Ground state of a quantum graph with two independent loops and eight Dirichlet ends

The wires are AB, BC, BD, BE, CD, EF, EH, FG, FI, GI, HJ, IK, JM, KL, KN, AO, AO, CO, DO, EO, GO, HO, JO of length 1. On each, the Hamiltonian is −d²/dx². At an end marked O, ψ = 0. At the vertices A to N, ψ is continuous and its outgoing slopes add up to zero. Bound the lowest level λ₁.

Bounds are rounded outwards (lower ones down, upper ones up), and the tabulated energies are rounded up. Gaps come from the printed bounds.

The total length is 23, and cutting IK, JM, KL or KN would isolate a part from O, so rearrangement onto an interval with one free end gives λ₁ ≥ π²/2116 ≥ 0.00466.

The torsion function w solves −w″ = 1. Its vertex values, named after the vertices, obey Σ(own − neighbour's)/ℓ = Σℓ/2, summed over a vertex's wires, of lengths ℓ:

6A − 2B = 3
−A + 4B − C − D − E = 2
−2B + 6C − 2D = 3
−2B − 2C + 6D = 3
−B + 4E − F − H = 2
−2E + 6F − 2G − 2I = 3
−2F + 6G − 2I = 3
−2E + 6H − 2J = 3
−2F − 2G + 6I − 2K = 3
−2H + 6J − 2M = 3
−2I + 6K − 2L − 2N = 3
−2K + 2L = 1
−2J + 2M = 1
−2K + 2N = 1

So (A, B, C, D, E, F, G, H, I, J, K, L, M, N) = (36, 69, 54, 54, 80, 141, 121, 58, 183, 55, 248, 261, 68, 261)/26.

wire | ℓ | w, with x from the first end | maximum | ∫w | ∫w²
AB | 1 | 18/13 + 23x/13 − x²/2 | 69/26 at B | 82/39 | 4.56
BC | 1 | 69/26 − x/13 − x²/2 | 69/26 at B | 2.449 | 6.03
BD | 1 | 69/26 − x/13 − x²/2 | 69/26 at B | 2.449 | 6.03
BE | 1 | 69/26 + 12x/13 − x²/2 | 3.080 at x = 12/13 | 115/39 | 8.71
CD | 1 | 27/13 + x/2 − x²/2 | 2.202 at x = 1/2 | 2.160 | 4.67
EF | 1 | 40/13 + 37x/13 − x²/2 | 141/26 at F | 13/3 | 19.24
EH | 1 | 40/13 − 9x/26 − x²/2 | 40/13 at E | 2.737 | 7.55
FG | 1 | 141/26 − 7x/26 − x²/2 | 141/26 at F | 5.122 | 26.28
FI | 1 | 141/26 + 55x/26 − x²/2 | 183/26 at I | 6.314 | 40.09
GI | 1 | 121/26 + 75x/26 − x²/2 | 183/26 at I | 5.929 | 35.63
HJ | 1 | 29/13 + 5x/13 − x²/2 | 2.305 at x = 5/13 | 88/39 | 5.09
IK | 1 | 183/26 + 3x − x²/2 | 124/13 at K | 8.372 | 70.61
JM | 1 | 55/26 + x − x²/2 | 34/13 at M | 2.449 | 6.02
KL | 1 | 124/13 + x − x²/2 | 261/26 at L | 385/39 | 97.47
KN | 1 | 124/13 + x − x²/2 | 261/26 at N | 385/39 | 97.47
AO | 1 | 18/13 − 23x/26 − x²/2 | 18/13 at A | 0.776 | 0.76
AO | 1 | 18/13 − 23x/26 − x²/2 | 18/13 at A | 0.776 | 0.76
CO | 1 | 27/13 − 41x/26 − x²/2 | 27/13 at C | 1.122 | 1.62
DO | 1 | 27/13 − 41x/26 − x²/2 | 27/13 at D | 1.122 | 1.62
EO | 1 | 40/13 − 67x/26 − x²/2 | 40/13 at E | 1.622 | 3.42
GO | 1 | 121/26 − 54x/13 − x²/2 | 121/26 at G | 94/39 | 7.62
HO | 1 | 29/13 − 45x/26 − x²/2 | 29/13 at H | 1.199 | 1.85
JO | 1 | 55/26 − 21x/13 − x²/2 | 55/26 at J | 1.141 | 1.68

For a positive function, the least value of −w″/w is a lower bound (Barta), so λ₁ ≥ 1/max w ≥ 0.09961. As a trial state, w gives λ₁ ≤ ∫w/∫w² ≈ 79.53/454.8, at most 0.1749.

Grounding one more vertex (ψ = 0 there) gives a lowest level of at most λ₂. The new torsion function peaks at 9.951 for A, 9.592 for B, 9.883 for C, 9.883 for D, 17/2 for E, 57/10 for F, 6.118 for G, 29/3 for H, 3 for I, 317/32 for J, 2.606 for K, 3.576 for L, 419/42 for M and 3.576 for N. With K grounded it has A = 139/109, B = 507/218, C = 417/218, D = 417/218, E = 240/109, F = 567/218, G = 447/218, H = 205/109, I = 447/218, J = 423/218, L = 1/2, M = 266/109, N = 1/2 and peaks on EF, so Barta gives λ₂ ≥ 0.383.

With more digits, the energy of w is 79.532/454.78 ≈ 0.17488, and its variance is 23/454.78 − 0.17488² ≈ 0.01999. Temple's bound is 0.17488 − 0.01999/(0.383 − 0.17488), so λ₁ ≥ 0.0788, no better than Barta's 0.09961. Each further step solves −v″ = w and replaces w by v. The table gives its energy and variance, and Temple's bound both with λ₂ ≥ 0.383 and with λ₂ ≥ 0.548, which an exact count of levels proves.

step | upper | variance | lower, with 0.383 | with 0.548 | smaller gap/upper | time so far
1 | 0.1749 | 0.01999 | 0.0788 | 0.1213 | 31% | <1 ms
2 | 0.141782 | 0.000985 | 0.1376 | 0.1393 | 1.8% | 3 ms
3 | 0.13954 | 6.4×10⁻⁵ | 0.13927 | 0.13938 | 0.11% | 8 ms
4 | 0.1393941 | 4.1×10⁻⁶ | 0.139377 | 0.139384 | 0.0072% | 10 ms